Building a superpotential for a Coulomb, logarithmic and linear potential for bottomonium, one function at a time

In the continuum in three dimensions, H = −0.2∇² + V(r), in GeV and GeV⁻¹, for two quarks of mass 5, with V(r) = −0.25/r + 0.4 ln r + 0.1r. Bound the lowest level E with ℓ = 0 and with ℓ = 1 by factorizing H. Errors are relative to the kinetic energy.

Bounds are rounded outwards (lower ones down, upper ones up). Errors come from the printed numbers, unless stated otherwise.

For ℓ = 0 and any φ(r), let A = d/dr − 1/r + φ. On reduced radial functions H = 0.2A†A + L, where L = V + 0.2(φ′ + 2φ/r − φ²), so E ≥ inf L (Barta), as A†A ≥ 0. If the solution of Au = 0 has a finite norm and energy, it gives the upper bound ⟨L⟩. Maximizing inf L is a convex problem. Of 32 candidate terms, each step adds the one that does best and can be rounded and proved in interval arithmetic, with near ties going to the shorter formula. A few of the others, picked by rank, are compared with it, using unrounded and uncertified optima. The tables give each step's bounds, L at a few radii, and the time to round and prove the lower bound. Errors are measured from the middle of the node count's interval.

1. Alone, a constant leaves an error of 27%. Using √(2 + r) instead would make it 1.3 times as large, and using 1/(2 + r) instead would make it 1.9 times as large. With φ = 1.4, L = 0.31/r − 0.392 + 0.1r + 0.4 ln r ≥ −0.023, tightest at r ≈ 0.67. Here u = r exp(−1.4r).
2. Adding 1/(2 + r) removes 96% of the error. That gain would be 97% as large with e^(−r), 81% with r e^(−0.25r²) and under 1% with 1/r. With φ = 2.85 − 4.022/(2 + r), L = 0.89/r − 1.6245 + 0.1r + 0.4 ln r − 1.6088/(r(2 + r)) + 4.58508/(2 + r) − 2.4308968/(2 + r)² ≥ 0.086, tightest at r ≈ 0.45 and 1.4. Here u = r (2 + r)^(4.022) exp(−2.85r).
3. Adding r/(0.25 + r²) removes 74% of the error. That gain would be 90% as large with e^(−5r), 38% with r e^(−25r²) and under 1% with 1/r. With φ = 2.884 − 4.29/(2 + r) + 0.0575r/(0.25 + r²), L = 0.9036/r − 1.6634912 + 0.1r + 0.4 ln r − 1.716/(r(2 + r)) + 4.948944/(2 + r) + 0.0345/(0.25 + r²) − 0.066332r/(0.25 + r²) − 2.82282/(2 + r)² + 0.09867r/((2 + r)(0.25 + r²)) − 0.02366125r²/(0.25 + r²)² ≥ 0.0897, tightest at r ≈ 0.22 and 1.2.
4. Adding √r removes 39% of the error. That gain would be 90% as large with r/(0.04 + r²). With φ = 2.3 − 3.25/(2 + r) + 0.0546r/(0.25 + r²) + 0.2411√r, φ′ = 3.25/(2 + r)² − 0.2184(1 + 2r)(2r − 1)/(1 + 4r²)² + 0.12055/√r and L ≥ 0.09022, tightest at r ≈ 0.18, 0.65 and 1.7.
5. Adding r e^(−4r²) removes 63% of the error. That gain would be 97% as large with e^(−0.5r). With φ = 1.9 − 2.514/(2 + r) + 0.0538r/(0.25 + r²) + 0.3967√r − 0.0247r e^(−4r²), φ′ = 2.514/(2 + r)² − 0.2152(1 + 2r)(2r − 1)/(1 + 4r²)² + 0.19835/√r + 0.0247(8r² − 1)e^(−4r²) and L ≥ 0.09072, tightest at r ≈ 0.21, 0.51, 0.94 and 1.9.

A validated node count gives 0.091019236 < E < 0.091019237, with a kinetic energy near 0.429.
step | lower | error | upper | error | L(0.1) | L(0.47) | L(0.89) | L(1.5) | L(3) | time
1 | −0.023 | 27% | 0.107 | 3.7% | 1.797 | 0.013 | −0.001 | 0.127 | 0.451 | 5 ms
2 | 0.086 | 1.2% | 0.091095 | 0.018% | 0.3357 | 0.0861 | 0.0879 | 0.0862 | 0.1241 | 20 ms
3 | 0.0897 | 0.31% | 0.091035 | 0.0037% | 0.1283 | 0.0902 | 0.0898 | 0.0902 | 0.1258 | 70 ms
4 | 0.09022 | 0.19% | 0.0910210 | 0.00041% | 0.1055 | 0.09097 | 0.09067 | 0.09032 | 0.1033 | 80 ms
5 | 0.09072 | 0.070% | 0.09101971 | 0.00011% | 0.1054 | 0.09074 | 0.09074 | 0.09092 | 0.09479 | 0.1 s

Refitting without one term multiplies the final unrounded error by 150 (a constant), 55 (1/(2 + r)), 14 (r/(0.25 + r²)), 4.3 (√r) and 2.7 (r e^(−4r²)). At step 5 the dual optimum (uncertified), the lowest-energy distribution that these terms can't rule out, puts probabilities 0.073, 0.214, 0.547 and 0.166 at r ≈ 0.204, 0.513, 0.932 and 1.99. Its ⟨r⟩ ≈ 0.965 and ⟨V⟩ ≈ −0.338 compare with the true 0.961 and −0.338.

For ℓ = 1, L = V + 0.2(φ′ + 4φ/r − φ²).

1. Alone, √(2 + r) leaves an error of 9.3%. Using a constant instead would make it 2.1 times as large, and using 1/(5 + r) instead would make it 3.3 times as large. With φ = 0.7√(2 + r), L = −0.25/r − 0.196 + 0.002r + 0.56√(2 + r)/r + 0.4 ln r + 0.07/√(2 + r) ≥ 0.538, tightest at r ≈ 1.4. Here u = r² exp(−7(2 + r)^(3/2)/15).
2. Adding r e^(−0.2r) removes 93% of the error. That gain would be 95% as large with r/(25 + r²). With φ = 0.41√(2 + r) + 0.4675r e^(−0.2r), L = −0.25/r − 0.06724 + 0.06638r + 0.328√(2 + r)/r + 0.4 ln r − 0.07667r√(2 + r)e^(−0.2r) + 0.041/√(2 + r) + 0.4675e^(−0.2r) − 0.0187r e^(−0.2r) − 0.04371125r²e^(−0.4r) ≥ 0.5703, tightest at r ≈ 1.0 and 2.2. Here u = r² exp(−41(2 + r)^(3/2)/150 + 11.6875e^(−0.2r) + 2.3375r e^(−0.2r)).
3. Adding 1/(1 + r) removes 68% of the error. That gain would be 56% as large with r e^(−4r²). With φ = 0.707√(2 + r) + 0.16r e^(−0.2r) − 0.5375/(1 + r), φ′ = 0.3535/√(2 + r) + 0.032(5 − r)e^(−0.2r) + 0.5375/(1 + r)² and L ≥ 0.57185, tightest at r ≈ 1.0 and 2.4.

A validated node count gives 0.57257060 < E < 0.57257061, with a kinetic energy near 0.372.
step | lower | error | upper | error | L(0.5) | L(1.1) | L(1.7) | L(2.4) | L(4) | time
1 | 0.538 | 9.3% | 0.5750 | 0.65% | 0.843 | 0.553 | 0.543 | 0.578 | 0.676 | 10 ms
2 | 0.5703 | 0.61% | 0.572624 | 0.014% | 0.6026 | 0.5704 | 0.5709 | 0.5706 | 0.6056 | 40 ms
3 | 0.57185 | 0.19% | 0.5725747 | 0.0011% | 0.5839 | 0.57188 | 0.57221 | 0.57186 | 0.57939 | 70 ms

At step 2 the dual optimum (uncertified), the lowest-energy distribution that these terms can't rule out, puts probabilities 0.40 and 0.60 at r ≈ 0.989 and 2.25. Its ⟨r⟩ ≈ 1.75 and ⟨V⟩ ≈ 0.200 compare with the true 1.75 and 0.201.

These factorizations alone put the excitation energy between 0.4808 and 0.4819.